A stack of six layers of electrons and holes

Fermions with the Coulomb interaction fill parallel planes, each with density 1/(πr_s²) and a neutralizing background in that plane, with no tunnelling. In Hartree units, we bound the ground-state energy per particle, ε, for d = 0.4, 1 and 3.

Layer | Height z | Charge | r_s | Flavours | Principal masses
1 | 0 | −1 | 0.8 | 2 | 1, 9
2 | d | 1 | 1 | 4 | 0.5
3 | 2d | −1 | 0.6 | 1 | 0.5, 2.5
4 | 3d | 1 | 2 | 2 | 1
5 | 5d | 1 | 0.8 | 6 | 1, 4
6 | 7d | 1 | 2 | 2 | 1, 5

Bounds on ε are rounded outwards (lower ones down, upper ones up). Gaps and the trial's gain come from the printed numbers.

A layer with ν flavours has kinetic energy at least t = 1/(ν m r_s²), and its Fermi sea has the exchange energy −8/(3π√ν r_s), with m the masses' geometric mean and exchange reduced by the ellipse. From above, each layer is independently a sea, a polarized sea or a crystal (a polarized determinant of Gaussians on a triangular lattice). Let x be its share of the particles.

Layer | Share x | t | Exchange | Best state | Kinetic | Potential
1 | 225/1066 | 0.2604 | −0.697 | polarized | 0.5208 | −0.9861
2 | 144/1066 | 0.5000 | −0.424 | sea | 0.5000 | −0.4244
3 | 400/1066 | 2.4845 | −1.36 | sea | 2.4845 | −1.3595
4 | 36/1066 | 0.1250 | −0.300 | sea | 0.1250 | −0.3001
5 | 225/1066 | 0.1302 | −0.421 | sea | 0.1302 | −0.4205
6 | 36/1066 | 0.0559 | −0.288 | polarized | 0.1118 | −0.4078
So Σxt = 1.0884 and ε ≤ 0.257.

From below (Onsager, Lieb–Narnhofer), smear each charge of layer i, and its background, over a ball of radius Rᵢ, and let zᵢⱼ be the layers' distances. By Newton's theorem that can only lower repulsion, and leaves attraction alone if Rᵢ + Rⱼ ≤ zᵢⱼ. The smeared energy is positive, once the self-energies 3x/(5R) are added. A sheet's potential is −2πn|z|, so unsmearing the backgrounds costs xᵢ⟨|zᵢⱼ + h − h′| − zᵢⱼ⟩/r_s,j² for each ordered pair of layers, h and h′ being heights in their balls. Within a layer that's 18xR/(35r_s²). For hollow shells 3/5 and 18/35 become 1/2 and 2/3.

d = 0.4 | 1 | 2 | 3 | 4 | 5 | 6
R | 0.255 | 0.145 | 0.255 | 0.145 | 0.836 | 1.087
R/r_s | 0.32 | 0.15 | 0.43 | 0.073 | 1.0 | 0.54
self-energy | 0.4966 | 0.5590 | 0.8829 | 0.1397 | 0.1515 | 0.0186
own background | 0.0433 | 0.0101 | 0.1367 | 0.0006 | 0.1418 | 0.0047
Opposite charges about touch for 1–2 (0.255 + 0.145 ≤ 0.4), 2–3 (0.145 + 0.255 ≤ 0.4) and 3–4 (0.255 + 0.145 ≤ 0.4). The overlap 5–6 (0.836 + 1.087 > 0.8) costs 0.0055. The remaining overlap 4–5 costs less than 0.0001. So ε ≥ 1.0884 − 2.2483 − 0.3372 − 0.0056, which certifies −1.503.

d = 1 | 1 | 2 | 3 | 4 | 5 | 6
R | 0.55 | 0.45 | 0.55 | 0.45 | 0.86 | 1.87
R/r_s | 0.69 | 0.45 | 0.92 | 0.23 | 1.1 | 0.94
self-energy | 0.2303 | 0.1801 | 0.4093 | 0.0450 | 0.1473 | 0.0108
own background | 0.0933 | 0.0313 | 0.2948 | 0.0020 | 0.1459 | 0.0081
Opposite charges about touch for 1–2 (0.55 + 0.45 ≤ 1), 2–3 (0.45 + 0.55 ≤ 1) and 3–4 (0.55 + 0.45 ≤ 1). The overlap 5–6 (0.86 + 1.87 > 2) costs 0.0003. So ε ≥ 1.0884 − 1.0228 − 0.5754 − 0.0003, which certifies −0.511.

d = 3 | 1 | 2 | 3 | 4 | 5 | 6
R | 0.86 | 1.08 | 0.65 | 2.16 | 0.86 | 2.16
R/r_s | 1.1 | 1.1 | 1.1 | 1.1 | 1.1 | 1.1
self-energy | 0.1473 | 0.0750 | 0.3464 | 0.0094 | 0.1473 | 0.0094
own background | 0.1459 | 0.0750 | 0.3484 | 0.0094 | 0.1459 | 0.0094
No two layers' balls overlap. So ε ≥ 1.0884 − 0.7348 − 0.7340, which certifies −0.381.

ε ≥ | d = 0.4 | d = 1 | d = 3
equal shells | −1.659 (R = 0.2) | −0.530 (R = 0.5) | −0.484 (R = 0.64)
unequal shells | −1.226 | −0.497 | −0.439
unequal balls | −1.503 | −0.511 | −0.381
best gap/0.831, the trial's gain over Σxt | 178% | 91% | 77%